A moment hierarchy for spins 3/2 on a snub dodecahedron

All 60 sites have spin s = 3/2. H = Σ J Sᵢ·Sⱼ over 150 bonds:
J = 1 on the path 1–2–…–60, 1–3, 1–12, 1–13, 1–60, 2–4, 2–59, 2–60, 3–5, 3–6, 4–38, 4–39, 5–7, 5–38, 6–8, 6–9, 7–33, 7–35, 8–10, 8–33, 9–11, 9–12, 10–20, 10–31, 11–14, 11–20, 12–14, 13–15, 13–60, 14–16, 15–17, 15–49, 16–18, 16–19, 17–48, 17–49, 18–22, 18–23, 19–21, 19–22, 20–31, 21–30, 21–31, 22–24, 23–25, 23–47, 24–26, 24–27, 25–46, 25–47, 26–28, 26–43, 27–29, 27–30, 28–42, 28–43, 29–32, 29–34, 30–32, 32–34, 33–35, 34–36, 35–37, 36–41, 36–42, 37–40, 37–41, 38–40, 39–54, 39–56, 40–54, 41–44, 42–44, 43–45, 44–53, 45–52, 45–53, 46–51, 46–52, 47–51, 48–50, 48–51, 49–58, 50–57, 50–58, 52–55, 53–55, 54–56, 55–57, 56–59, 57–59, 58–60
It has 1.3×10³⁶ states and 60 site symmetries. Enclose its ground-state energy E₀.

Bounds are rounded outwards (lower ones down, upper ones up), and μ is rounded up. Gaps and percentages come from the printed bounds.

Luttinger–Tisza. The matrix J has det(x − J) = (x + 1)⁶(x − 5)(x⁴ − 8x² − 2x + 10)⁴(x⁴ − 2x³ − 13x² + 4x + 19)³(x⁵ + x⁴ − 11x³ − 19x² − x + 1)⁵. Its lowest eigenvalue is about −2.5581 (3-fold), so J + μ ⪰ 0 for μ = 2.559. Then H + ½Σ μSᵢ² is a sum of squares, and E₀ ≥ −½Σ μ s(s+1) = −½(60×2.559×3.75) ≥ −287.89. With s² instead, unentangled states have ⟨H⟩ ≥ −172.74.

Or split H into solvable pieces and their symmetry images, and add up the minima. S(A) sums the spins on the sites A:
  0.25 S₁·S(3,12) ≥ −0.25×(3/2)×(3 + 1) = −1.5 [60 images]
  0.25 S(1,2,3)² ≥ 0.25×(1/2)×(3/2) = 0.1875 [60 images]
  0.25 S(1,2,60)² ≥ 0.25×(1/2)×(3/2) = 0.1875 [20 images]
Pairs in several pieces get their full J: 2×0.5 = 1 on 1–2, 1–13; 0.5 + 2×0.25 = 1 on 1–3 (and pairs equivalent by symmetry). Subtract the squares' s(s+1) terms, 60×3.75 = 225. So E₀ ≥ −60×1.5 + 60×0.1875 + 20×0.1875 − 225 = −300.

Matrix-product states of spin 0 keeping 10, 30, 100 and 300 multiplets (490 s) certify E₀ ≤ −174.36, −183.84, −193.45 and −198.46. From below, minimize ⟨H⟩ over moments that obey ⟨O†O⟩ ≥ 0 for O in a growing span of operators, and two commutator conditions that any ground state meets. Quadratics are Sᵢ·Sⱼ, Sᵢ×Sⱼ and the symmetric traceless tensors SᵢᵃSⱼᵇ (also with i = j). Gaps are relative to the best trial energy, −198.46:
  the identity and the 60 spins, which is Luttinger–Tisza with the best μ (37 moments, <0.1 s): E₀ ≥ −287.79, gap 45%
  + quadratics on the 150 bonds (804 moments, 2 s): E₀ ≥ −218.81, gap 10%
  + ⟨[H, Sᵢ·Sⱼ×Sₖ]⟩ = 0 on connected sites, where it needs no new moments (804 moments, 2 s): no gain at this precision
  + ⟨[O†, [H, O]]⟩ ≥ 0 on bonds (807 moments, 2 s): no gain at this precision
So −3.647 ≤ E₀/60 ≤ −3.307. Entanglement gains at least −172.74 + 198.46 = 25.72, and the enclosure's width, 20.35, is 79% of that.

The quadratics gain 68.98 in reaching −218.81. That bound falls to −235.48 (24% of the gain lost) without Sᵢ·Sⱼ, falls to −286.29 (98% of the gain lost) without Sᵢ×Sⱼ and barely changes without the tensors.

Uncertified mean ⟨Sᵢ·Sⱼ⟩ in the last relaxation (trial state in brackets), for 510 of the 1770 pairs:
  distance 1: −1.29 (−1.26) on 60 pairs like 1–2, −2.04 (−1.80) on 60 pairs like 1–3, −0.63 (−0.50) on 30 pairs like 1–13
  distance 2: 1.79 (1.44) on 30 pairs like 1–4, 0.48 (0.43) on 60 pairs like 1–5, 0.84 (0.66) on 60 pairs like 1–6, 0.18 (0.07) on 60 pairs like 1–11
  distance 3: −0.27 (−0.20) on 60 pairs like 1–7
  distance 4: −0.57 (−0.74) on 30 pairs like 1–18
  distance 5: −0.61 (−0.52) on 60 pairs like 1–22
The pieces' gap of 51% arises as the trial state's unrounded correlations give 0.25 S₁·S(3,12) ≈ −0.90 against −1.5, 0.25 S(1,2,3)² ≈ 1.03 against 0.1875 and 0.25 S(1,2,60)² ≈ 0.92 against 0.1875.

With ⟨H⟩ at most the trial energy, quadratics and commutators certify that in any ground state ⟨Sᵢ·Sⱼ⟩, averaged over the 30 pairs like 1–13, is in [−2.27, 0.93], which leaves its sign open. Likewise S(S+1) ≤ 826.1, so the total spin is at most 28.